A moment bootstrap for the spinless model with two repulsions on the two-leg ladder at n = 1/2

Spinless fermions move on an infinite one-dimensional lattice with sites A and B in each cell. Each cell's bonds, with the far end's cell offset in brackets, are of three types:
  α (legs): A–A(1), B–B(1), with t = 1, V = 1
  β (rungs): A–B, with t = 0.7, V = 0.7
  γ (farther pairs): A–B(1), B–A(1), with t = 0, V = 0.5
Each site has five bonds.

  H = Σ_bonds [−t T_ij + V q_i q_j],

with T_ij = c†_i c_j + h.c. and q_i = n_i − ½. There are n = 1/2 fermions per site, or 1 per cell, and e is the ground-state energy per site. Which families of operators raise the lower bound on e most?

Bounds on e are rounded outwards (lower ones down, upper ones up), and a tiny safety margin can shift even round values. Gaps and percentages come from the rounded bounds.

For any operators O_a, the matrix ⟨O_a† O_b⟩ is positive semidefinite. The expectation values (moments) of a ground state averaged over the symmetries of H, particle–hole included, obey this. So the least energy of all symmetric moments that do, and that have the given density, is a lower bound, which a sum of squares certifies. Sites are named by position, so B1 is site B of cell 1. The equation of motion
  [c(A1), H] = −[c(A0) + c(A2)] − 0.7 c(B1) + [q(A0) + q(A2)] c(A1) + 0.5 [q(B0) + q(B2)] c(A1) + 0.7 q(B1) c(A1)
suggests which O to try.

Positive density matrices on single bonds, kept throughout, give e ≥ −1.8126. At that optimum the amplitudes g = ⟨c†_i c_j⟩ around a site have Σg² = 3 × 0.500² + 2 × 0.000² ≈ 0.750, above Pauli's limit ⟨n⟩(1 − ⟨n⟩) = 0.500 × 0.500 ≈ 0.250. Operators are taken from windows: those of radius 0 to 10, counted in bonds, around the site A0 hold 1, 6, 10, 14, …, 38 and 42 sites. Taking as O every c_i and c†_i in the largest window gives −1.1407. With windows of radius 0, 1, 2, 3, 5, 8 and 10 this bound is −1.8126, −1.2459, −1.1798, −1.1557, −1.1458, −1.1416 and −1.1407.

Upper bounds come from trial states. Uncorrelated sites, filled at random, have energy 0. A Hartree–Fock state in a doubled cell (densities that differ by up to 0.13 on equivalent sites) gives e ≤ −0.7710. Matrix-product states of bond dimension 16, 40 and 100 give e ≤ −0.7779, −0.7816 and −0.7823. A gap is the distance from a lower bound to −0.7823, relative to the energy 0.7823 gained over the uncorrelated sites.

Each round now tries every remaining family and keeps the best. One-site operators fill the window of radius 7, and the others that of radius 6, which has 61 bonds. Here a pair i, j is a bond; a triple i, j, k is any three connected sites; l is two bonds from i. Adjoints are included. The 6-site ρ is the density matrix of the sites A0 B0 A1 B1 A2 B2. A ground state also has ⟨[H, O]⟩ = 0, which is tried for number-conserving O of low degree whose equation needs no new moments. Each entry is the rise of the rounded lower bound, in percent of the distance 0.3584 from −1.1407 to the upper bound, and 0 stands for anything under 0.05.
family | new moments at first | round 1 | round 2
{n_i, c†_i c_j} | 183 | 91.9 | 0.3
c_i c_j | 70 | 58.2 | 0
q_i c_j | 240 | 94.0 | kept
q_i q_j | 98 | 53.1 | 0
c_i c_j c_k | 261 | 53.1 | 0
c†_i c_l | 82 | 0 | 0
6-site ρ | 80 | 84.8 | 1.4
⟨[H, O]⟩ = 0 | 0 | no equations | no equations
Most of what {n_i, c†_i c_j} offered in round 1 is also supplied by q_i c_j. Most of what 6-site ρ offered in round 1 is also supplied by q_i c_j.

In the ladder each row adds to those above it. The last columns are some uncertified means at one optimum. Sums and limits use their unrounded values.
added | moments | largest matrix | seconds for this solve alone | lower bound | gap | T_ij on α | q_i q_j on α | T_ij on β | q_i q_j on β | q_i q_j on γ | Σg² | Pauli's limit
bonds only | 5 | 2 | <0.1 | −1.8126 | 132% | 1.000 | −0.250 | 1.000 | −0.250 | −0.250 | 0.750 | 0.250
c_i | 24 | 42 | <0.1 | −1.1407 | 46% | 0.597 | −0.250 | 0.232 | −0.250 | −0.250 | 0.192 | 0.250
q_i c_j | 264 | 164 | 0.6 | −0.8037 | 2.7% | 0.593 | −0.136 | 0.183 | −0.006 | −0.017 | 0.184 | 0.250
6-site ρ | 324 | 164 | 0.6 | −0.7986 | 2.1% | 0.599 | −0.132 | 0.173 | −0.008 | −0.009 | 0.187 | 0.250
all the others at once | 1159 | 302 | 6 | −0.7950 | 1.6% | 0.601 | −0.126 | 0.177 | −0.005 | −0.009 | 0.188 | 0.250

From the bound −0.7986 after round 2, leaving out c_i costs 0.0740; q_i c_j costs 0.0380; 6-site ρ costs 0.0051.

The gap 0.0127 of the best bound splits among the terms of H by the difference of their uncertified means:
term | coefficient per site | mean in the bound | in the best trial state | part of the gap
T_ij on α bonds | −1 | 0.6009 | 0.5999 | 0.0010
q_i q_j on α bonds | 1 | −0.1259 | −0.1128 | 0.0131
T_ij on β bonds | −0.35 | 0.1769 | 0.1827 | −0.0020
q_i q_j on β bonds | 0.35 | −0.0053 | −0.0128 | −0.0026
q_i q_j on γ bonds | 0.5 | −0.0089 | −0.0024 | 0.0033
These approximate parts add up to 0.0128.

Result: −0.7950 ≤ e ≤ −0.7823, a gap of 1.6%. The best mean-field energy found, −0.7710, is too high by 0.0113 to 0.0240.